A spin-6 Bose gas with collision energies 0, 6, 4, 6, 9, 1, 7: bounds for all particle numbers

N bosons of spin f = 6 share one spatial mode, so each has 13 states. With n_F the number of pairs of total spin F = 0, 2, 4, 6, 8, 10, 12,
H = 6 n₂ + 4 n₄ + 6 n₆ + 9 n₈ + n₁₀ + 7 n₁₂.
Bound the ground-state energy E_N for every N, and the energy per pair e = lim 2E_N/N².

Bounds are rounded outwards (lower ones down, upper ones up), and the certificate's constant and x_F terms down. Pair fractions are rounded to sum to 1.

The energy per pair is linear in the fractions x_F of pairs with each F, and any condensate bounds it from above. In one Zeeman state the x_F are squared Clebsch–Gordan coefficients, and the energies are about 7 for |6⟩, 4.130 for |5⟩, 6.166 for |4⟩, 5.901 for |3⟩, 5.479 for |2⟩, 5.650 for |1⟩ and 5.211 for |0⟩. The lowest has x = (0, 0, 0, 0, 0, 11/23, 12/23). Among all superpositions of two Zeeman states, the following have the two lowest interior minima. The state √p |5⟩ + √(1 − p) |0⟩ has at most (95/23) p² + 5.2114 (1 − p)² + 7.0259 p(1 − p), which is at most 3.966 at p = 0.733. The state √p |5⟩ + √(1 − p) |−1⟩ has at most (95/23) p² + 5.6499 (1 − p)² + 8.1880 p(1 − p), which is at most 4.130 at p = 0.977. Varying all 13 amplitudes gives e ≤ 3.832, with x ≈ (0.0769, 0, 0, 0.3746, 0, 0.3760, 0.1725).

For k = 1, …, 12, the rank-k multipole's square, N + 2 Σ R_k(F) n_F with the 6j symbol R_k(F) = 13{6 6 F; 6 6 k}, isn't negative. So G_k = Σ R_k(F) x_F ≥ −1/(N − 1), which tends to 0. Minimizing over the x_F under such conditions bounds e from below. Start from e ≥ 0 at x₀ = 1, and each time impose the violated one that gains most. Only the closest runners-up are named, and bounds come from the unrounded minima.
1. G₃ = (−308 x₀ − 184 x₂ + 19 x₄ + 140 x₆ + 58 x₈ − 132 x₁₀ + 121 x₁₂)/308 is −1 there. Imposing G₃ ≥ 0 gives e ≥ 3.426, at x₆ = 33/68 and x₁₀ = 35/68. In its place, G₁₁ (which was −1.0) would give 0.999, G₉ (which was −1.0) would give 0.962 and G₇ (which was −1.0) would give 0.783.
2. G₄ = (47124 x₀ + 17136 x₂ − 17297 x₄ − 12600 x₆ + 16542 x₈ − 1584 x₁₀ + 9801 x₁₂)/47124 is −5/34 there. Imposing G₄ ≥ 0 gives e ≥ 3.799, at x₀ = 1/6, x₆ = 121/204 and x₁₀ = 49/204. In its place, G₂ (which was −0.25) would give 3.520, G₁ (which was −0.083) would give 3.512 and G₈ (which was −0.097) would give 3.471.
3. G₁ = (−42 x₀ − 39 x₂ − 32 x₄ − 21 x₆ − 6 x₈ + 13 x₁₀ + 36 x₁₂)/42 is −7/18 there. Imposing G₁ ≥ 0 gives e ≥ 3.831, at x₀ ≈ 0.077, x₆ ≈ 0.375, x₁₀ ≈ 0.376 and x₁₂ ≈ 0.172. In its place, G₅ (which was −0.19) would give 3.831.
All 12 now hold. As Σ x_F = 1,
6 x₂ + 4 x₄ + 6 x₆ + 9 x₈ + x₁₀ + 7 x₁₂ ≥ 3.8309 + 6.454 G₃ + 2.705 G₄ + 0.08267 G₁ + 5.1178 x₂ + 0.8268 x₄ + 3.016 x₈,
so for every N, 3.8309 N(N − 1) − 9.24167 N ≤ 2E_N ≤ 3.832 N(N − 1). This certificate is rounded. The unrounded one, which isn't printed, proves the stronger 3.831.

Before rounding, the two sides agree within 10⁻⁵, so no condensate beats the best one found by more than that, while the mean over all pair states is 493/91. Unrounded, the best condensate has, for k ≤ 8, G₁ ≈ 0, G₂ ≈ 0, G₃ ≈ 0, G₄ ≈ 0, G₅ ≈ 0, G₆ ≈ 0.37, G₇ ≈ 0, G₈ ≈ 0.

At finite N, the bounds on E_N are:
N | ≥ (same certificate) | ≥ (linear program at this N) | ≤ (diagonalization) | ≤ (condensate)
4 | 4.5 | 9.2 | 17.5 | 23.0
5 | 15.2 | 20.3 | 32.2 | 38.4
6 | 29.7 | 34.9 | 50.7 | 57.5
8 | 70.2 | 75.2 | 99.6 | 107.3
9 | 96.3 | 101.8 | 130.0 | 138.0